Ising ring of four spins with a staggered mode

With Pauli matrices X, Y, Z, and no cut-off on the quanta, whose energy is the unit,
H = h + a†a + gV(a + a†), g = 0.2,
h = 0.25(X₁ + X₂ + X₃ + X₄) − 0.25(Z₁Z₂ + Z₁Z₄ + Z₂Z₃ + Z₃Z₄),
V = X₁ − X₂ + X₃ − X₄.
Enclose the lowest energy E.

Bounds are rounded outwards (lower ones down, upper ones up). Gaps come from the printed numbers.

h has the lowest level −1.3066. With |A|² = A†A, dropping |a + gV|² leaves h − 0.04V² ≥ −1.397, where
V² = 4 − 2(X₁X₂ − X₁X₃ + X₁X₄ + X₂X₃ − X₂X₄ + X₃X₄).
The bound ignores the commutators
C = [h, V] = −0.5i(Y₁Z₂ − Z₁Y₂ + Y₁Z₄ − Z₁Y₄ − Y₂Z₃ + Z₂Y₃ + Y₃Z₄ − Z₃Y₄),
D = [V, C] = 2(Y₁Y₂ + Z₁Z₂ + Y₁Y₄ + Z₁Z₄ + Y₂Y₃ + Z₂Z₃ + Y₃Y₄ + Z₃Z₄),
C†C = 2 − 0.5(X₁X₂ + X₁X₄ + X₂X₃ + X₃X₄) + Y₁Y₃ + Z₁Z₃ + Y₂Y₄ + Z₂Z₄ − 0.5(Y₁Y₂Z₃Z₄ + Y₁Z₂Z₃Y₄ + Z₁Y₂Y₃Z₄ + Z₁Z₂Y₃Y₄) + Y₁Z₂Y₃Z₄ + Z₁Y₂Z₃Y₄.

Eigenstates have ⟨[H, Va]⟩ = ⟨(C − V)a − gV²⟩ = 0. Adding cg times this and its adjoint turns the square into |a + g(1 − c)V − gcC|², and leaves h − g²[(1 + c²)V² − c(1 − c)D + c²C†C]. Its lowest level, a lower bound on E for any c, is at least −1.373 at c = 0.15, −1.369 at 0.2, −1.368 at 0.25, −1.370 at 0.3 and −1.379 at 0.4 (near the best of eleven values tried, 10 ms in all). For c = 0.25 the operator is
h − 0.0425V² + 0.0075D − 0.0025C†C = −0.175 + 0.25(X₁ + X₂ + X₃ + X₄) + 0.08625(X₁X₂ + X₁X₄ + X₂X₃ + X₃X₄) + 0.015(Y₁Y₂ + Y₁Y₄ + Y₂Y₃ + Y₃Y₄) − 0.235(Z₁Z₂ + Z₁Z₄ + Z₂Z₃ + Z₃Z₄) − 0.085(X₁X₃ + X₂X₄) − 0.0025(Y₁Y₃ + Z₁Z₃ + Y₂Y₄ + Z₂Z₄) + 0.00125(Y₁Y₂Z₃Z₄ + Y₁Z₂Z₃Y₄ + Z₁Y₂Y₃Z₄ + Z₁Z₂Y₃Y₄) − 0.0025(Y₁Z₂Y₃Z₄ + Z₁Y₂Z₃Y₄).

The adiabatic bound works with the coordinate q = (a + a†)/2 instead. The zero-point energy of an oscillator of frequency κ gives a†a ≥ (1 − κ²)q² − (1 − κ)/2, and what is left can be minimized at each q. The lowest level of h + 0.4qV is concave in q, so it lies above its chords, and its slope is at most 1.6 in size. At q = 0, ±0.2, …, ±1 it is at least −1.307, −1.313, −1.337, −1.401, −1.554, −1.791. With κ = 0.65 the worst piece is −1.307 − 0.03q + 0.5775q² − 0.175, at q ≈ 0.026, so E ≥ −1.483. A finer and wider grid gives −1.482 at κ = 0.65, and a coherent state at q = 0 gives E ≤ −1.306.

Ritz gives −1.3322 with 1 quantum, −1.3392 with 2 and −1.341019 with 4. From below, E ≥ x if every 16×16 pivot Fₙ = h + n − x − (n + 1)g²VFₙ₊₁⁻¹V is positive, where a completed square shows Fₙ ≥ n/2 for large n. With that and Ritz at 15 quanta, E is in [−1.3410528, −1.3410527] (40 ms). Relative to the shift from h's level (≈ 0.0345) the gaps are 162% (square), 78% (commutator) and 409% (adiabatic).

uncertified means | h | V² | D | C†C
lowest level at c = 0 | −1.24 | 3.99 | 6.03 | 2.28
at c = 0.25 | −1.25 | 3.53 | 5.52 | 2.16
Ritz state, with ⟨a†a⟩ ≈ 0.036 | −1.26 | 2.58 | 4.23 | 2.30

As g varies, with the lower bounds on the left:
g | square | commutator (c) | adiabatic (κ) | E | coherent state
0.05 | −1.310 | −1.309 (0.25) | −1.317 (0.98) | [−1.308, −1.307] | −1.306
0.1 | −1.321 | −1.316 (0.25) | −1.342 (0.93) | [−1.313, −1.312] | −1.306
0.15 | −1.344 | −1.332 (0.25) | −1.397 (0.82) | [−1.322, −1.321] | −1.306
0.2 | −1.397 | −1.368 (0.25) | −1.482 (0.65) | [−1.342, −1.341] | −1.306
0.3 | −1.799 | −1.732 (0.2) | −1.989 (0.2) | [−1.608, −1.607] | −1.533
0.4 | −2.757 | −2.706 (0.1) | −3.086 (0.1) | [−2.618, −2.617] | −2.609